Deep tunnelling of CF₃ in trifluoromethyl azide

The CF₃ group of trifluoromethyl azide (SMILES [N-]=[N+]=NC(F)(F)F) turns about its C–N bond. In cm⁻¹, on 2π-periodic functions,

H = −0.887 d²/dφ² + V, V = 463(1 − cos 3φ)/2 + 5(1 − cos 6φ)/2.

V was fitted to MP2/def2-TZVP energies along a relaxed scan, and F = 0.887 comes from the reduced moment of inertia; the rounded numbers define H.

The ground state, of energy E₀, has period 2π/3. The lowest level whose state gains a phase exp(2πi/3) over that angle lies higher by δ. Bound δ without subtracting two energies. All claims are about this model, not about experiment.

Bounds on E₀, δ and the integrals M and R are rounded outwards (lower ones down, upper ones up), but the tabulated q± and ψ± to the nearest. Ratios, percentages and bounds on δ come from the printed numbers.

Put θ = 3φ, let ψ be the ground state, and write M = ∫ψ² dθ and R = ∫ψ⁻² dθ over one period. Write the other state as fψ, with f(θ + 2π) = exp(2πi/3)f(θ). Then δ = min 7.983∫ψ²|f′|²/∫ψ²|f|². Over any period f changes by √3|f|, so by Cauchy–Schwarz 3|f|² ≤ R∫ψ²|f′|², and δ ≥ 23.949/(MR). Since 4·5 < 463, V rises all the way from θ = 0 to π, and ψ falls. Now try f = 1 + (exp(2πi/3) − 1)t, with t(θ) = R⁻¹∫₀^θ ψ⁻². It has |f|² = 1 − 3t(1 − t), and ψ²t ≤ θ/R up to π, so ∫ψ²|f|² ≥ M − 3π²/R and δ ≤ 23.949/(MR − 3π²).

A rough E₀ is enough. With c = cos θ, exp(3.76c) has local energy 123.6395 − 201.4839c + 107.8605c² ≥ 29.54, which is Barta's lower bound. The state cos^14(θ/2) has ⟨c⟩ = 14/15 and energy 7.983·14²/108 + 463/30 + 5·29/(15·16) ≈ 14.488 + 15.433 + 0.604. So 29.54 ≤ E₀ ≤ 30.53.

Start at the barrier top with ψ = 1, ψ′ = 0, and follow ψ″ = qψ, q = (V − E₀)/7.983, into the well. By Sturm's comparison a larger q makes ψ larger. On 8 steps of 22.5°, use q₊ = (max V − 29.54)/7.983 or q₋ = (min V − 30.53)/7.983, with values of ψ± at each step's end:

θ | V | q₋ | q₊ | ψ₋ | ψ₊
180° to 157.5° | 463.0 to 446.1 | 52.06 | 54.30 | 8.53 | 9.06
157.5° to 135° | 446.1 to 397.7 | 45.99 | 52.18 | 126 | 156
135° to 112.5° | 397.7 to 324.4 | 36.81 | 46.12 | 1440 | 2310
112.5° to 90° | 324.4 to 236.5 | 25.80 | 36.93 | 11600 | 26600
90° to 67.5° | 236.5 to 147.2 | 14.61 | 25.93 | 60400 | 215000
67.5° to 45° | 147.2 to 70.3 | 4.982 | 14.74 | 189000 | 1120000
45° to 22.5° | 70.3 to 18.4 | −1.525 | 5.106 | 343000 | 3550000
22.5° to 0° | 18.4 to 0.0 | −3.824 | −1.401 | held | 6500000

The first entries are cosh(7.215π/8) and cosh(7.369π/8). ψ₋ is held constant from the step on which it would turn down, since the true ψ keeps rising. Integrating exactly, M ≤ 2∫ψ₊² ≤ 2.57×10¹³ and R ≤ 2∫ψ₋⁻² ≤ 0.2773, which already proves δ ≥ 3.36×10⁻¹² cm⁻¹. The table refines the steps, and its starred rows use 30.4798 ≤ E₀ ≤ 30.48, from 15 plane waves and a Schur complement.

steps | M | R | δ | upper/lower | time
8 | [1.64×10¹¹, 2.57×10¹³] | [0.2714, 0.2773] | [3.36×10⁻¹², 5.39×10⁻¹⁰] | 160 | 1 ms
20 | [8.28×10¹¹, 6.44×10¹²] | [0.2715, 0.2730] | [1.36×10⁻¹¹, 1.07×10⁻¹⁰] | 7.9 | 2 ms
100 | [1.85×10¹², 2.98×10¹²] | [0.27167, 0.27215] | [2.95×10⁻¹¹, 4.77×10⁻¹¹] | 1.62 | 7 ms
500 | [2.17×10¹², 2.55×10¹²] | [0.27172, 0.27207] | [3.45×10⁻¹¹, 4.07×10⁻¹¹] | 1.18 | 40 ms
2500 | [2.24×10¹², 2.47×10¹²] | [0.27173, 0.27206] | [3.56×10⁻¹¹, 3.94×10⁻¹¹] | 1.11 | 200 ms
2500* | [2.251×10¹², 2.288×10¹²] | [0.2720334, 0.2720396] | [3.847×10⁻¹¹, 3.912×10⁻¹¹] | 1.017 | 200 ms
20000* | [2.2674×10¹², 2.2720×10¹²] | [0.27203608, 0.27203690] | [3.8748×10⁻¹¹, 3.8827×10⁻¹¹] | 1.0020 | 1.4 s

At 2500 steps the rough E₀ accounts for 84% of ln(upper/lower). In the end E₀ is known to 0.0002 cm⁻¹ and δ to 7.9×10⁻¹⁴, or 0.20% of itself; subtraction would need both levels to 16 digits (uncertified, it gives 3.8787×10⁻¹¹). Half a tunnelling period of the CF₃ group in trifluoromethyl azide is about 0.43 s. Mathieu's deep-well formula 47.898·√(2/π)·s^(3/4)·exp(−4√s), with s = 463/7.983 ≈ 57.9982 and the term 5(1 − cos 6φ)/2 ignored, gives 4.73×10⁻¹¹, or 1.22 times the lower bound.

Gaps and ratios use the printed bounds unless stated. Intermediate decimals and uncertified values are each rounded from full precision. The final bounds are the row with 20000 steps, and the worked staircase is the first row.